A one-dimensional cluster A₃B₂ with contact forces

The real line holds three bosons A of mass 5 and two bosons B of mass 1. H = Σpᵢ²/2mᵢ + Σgᵢⱼδ(xᵢ − xⱼ) over ten pairs (ħ = 1), where g(AA) = −1, g(AB) = −1 and g(BB) = 1. Is A₃B₂ stable, and where is the bottom E of its spectrum?

Decimal bounds, including those on the margin of stability, are rounded outwards (lower ones down, upper ones up). Percentages come from the printed bounds.

A pair of reduced mass μ has the cusp exp(−κ|x|), with κ = −μg: κ(AA) = 1 × 5/2 = 5/2, κ(AB) = 1 × 5/6 = 5/6 and κ(BB) = −1 × 1/2 = −1/2. So A₂ is bound at −½ × 5/2 × 1 = −5/4 and AB is bound at −½ × 5/6 × 1 = −5/12.

Hall–Post: the internal kinetic energy is the sum of the pairs' relative ones with weights (mᵢ + mⱼ)/17, and each weight divides that pair's energy. Dropping the BB repulsion leaves E ≥ −3 × (5/4)/(10/17) − 6 × (5/12)/(6/17) = −323/24 ≥ −13.4584.

Barta: E is at least the least Hψ/ψ of any positive ψ. The product ψ of the ten cusps cancels every δ, and decays in each gap at the rate a = Σκ of the pairs spanning it. With vᵢ = −∂ᵢ ln ψ/mᵢ, the six orderings up to reflection have
ordering | a | v | Hψ/ψ = −Σ½mv² | probability, rounded to sum to 1
AAABB | 20/3, 25/3, 5, 2 | −4/3, −1/3, 2/3, 3, 2 | −40/9 − 5/18 − 10/9 − 9/2 − 2 = −37/3 | 0.2313
AABAB | 20/3, 25/3, 7, 2 | −4/3, −1/3, 4/3, 1, 2 | −40/9 − 5/18 − 8/9 − 5/2 − 2 = −91/9 | 0.1652
AABBA | 20/3, 25/3, 7, 20/3 | −4/3, −1/3, 4/3, 1/3, 4/3 | −40/9 − 5/18 − 8/9 − 1/18 − 40/9 = −91/9 | 0.0495
ABAAB | 20/3, 7, 7, 2 | −4/3, −1/3, 0, 1, 2 | −40/9 − 1/18 − 5/2 − 2 = −9 | 0.1967
ABABA | 20/3, 7, 7, 20/3 | −4/3, −1/3, 0, 1/3, 4/3 | −40/9 − 1/18 − 1/18 − 40/9 = −9 | 0.0295
BAAAB | 2, 7, 7, 2 | −2, −1, 0, 1, 2 | −2 − 5/2 − 5/2 − 2 = −9 | 0.3278
The least value, in AAABB, proves E ≥ −37/3 ≥ −12.3334. The probabilities go as 1/Πa, halved for ABABA and BAAAB with no separate mirror image, and averaging with their unrounded values gives E ≤ −76343/7627 ≤ −10.0095.

The v need not be a gradient. Squaring ∂ᵢ + mᵢvᵢ proves E ≥ −max Σ½mv² whenever the separation speeds of two neighbours, before and after their exchange, add up to at least −2g: 2 for AA, 2 for AB and −2 for BB. The optimum rounds to this, with v reversed and negated in mirror images.
ordering | v | Σ½mv²
AAABB | −1.28, −0.28, 0.72, 2.57, 1.57 | 10.1229
AABAB | −1.34, −0.34, 0.94, 1.09, 1.97 | 10.1305
AABBA | −1.33, −0.33, 1.24, 0.24, 1.36 | 10.1161
ABAAB | −1.4, −0.66, 0.06, 1.06, 2.08 | 10.099
ABABA | −1.41, −0.43, 0, 0.43, 1.41 | 10.1254
BAAAB | −2.26, −1, 0, 1, 2.26 | 10.1076
In AAABB, for instance, AA has 2 × 1 = 2, AB has 1.85 + 0.15 = 2 with AABAB and BB has 2 × (−1) = −2. Hence E ≥ −10.1305.

For an upper bound, let the rate in a gap depend freely on the two groups that it separates: a = 6.7 for A–A₂B₂, 2.1 for B–A₃B, 8.2 for A₂–AB₂, 7.2 for AB–A₂B and 4.6 for B₂–A₃.
ordering | probability | v | Σ½mv² | contacts Σga
AAABB | 0.2603 | −1.34, −0.3, 0.72, 2.5, 2.1 | 11.34 | −6.7 − 8.2 − 4.6 + 2.1 = −17.4
AABAB | 0.1663 | −1.34, −0.3, 1, 1.02, 2.1 | 10.02 | −6.7 − 8.2 − 7.2 − 2.1 = −24.2
AABBA | 0.0521 | −1.34, −0.3, 1, 0.5, 1.34 | 9.828 | −6.7 − 8.2 + 7.2 − 6.7 = −14.4
ABAAB | 0.1894 | −1.34, −0.5, 0, 1.02, 2.1 | 9.420 | −6.7 − 7.2 − 7.2 − 2.1 = −23.2
ABABA | 0.0297 | −1.34, −0.5, 0, 0.5, 1.34 | 9.228 | −6.7 − 7.2 − 7.2 − 6.7 = −27.8
BAAAB | 0.3022 | −2.1, −1.02, 0, 1.02, 2.1 | 9.612 | −2.1 − 7.2 − 7.2 − 2.1 = −18.6
The unrounded entries give E ≤ −10.0512, and sums of 3, 8 and 24 such functions, with identical particles told apart and then symmetrized, give −10.0666, −10.0758 and −10.0795 (5.0 s).

Against E ≤ −10.0795, relative gaps are 34% for Hall–Post, 22% for Barta and 0.36% for the unrounded v, whose bound is −10.1153 (20 ms). Dropping the BB repulsion lowers that to −11.085. Uncertified, the optimum's multipliers (and the trial state) give probability 0.281 (0.293) to BAAAB, 0.298 (0.274) to AAABB and 0.181 (0.188) to ABAAB, the trial state's three likeliest orderings, while ⟨δ⟩ is 3.68 (3.69) for AA, 1.66 (1.66) for AB and 0.81 (0.86) for BB.

The same bound on the fragments gives thresholds of at least −8.0145 for B + A₃B, −5 for B₂ + A₃, at least −3.5134 for A + A₂B₂, at least −3.0891 for AB + A₂B and at least −1.8656 for A₂ + AB₂. So A₃B₂ is stable, by at least 2.0650, or about 20% of |E|.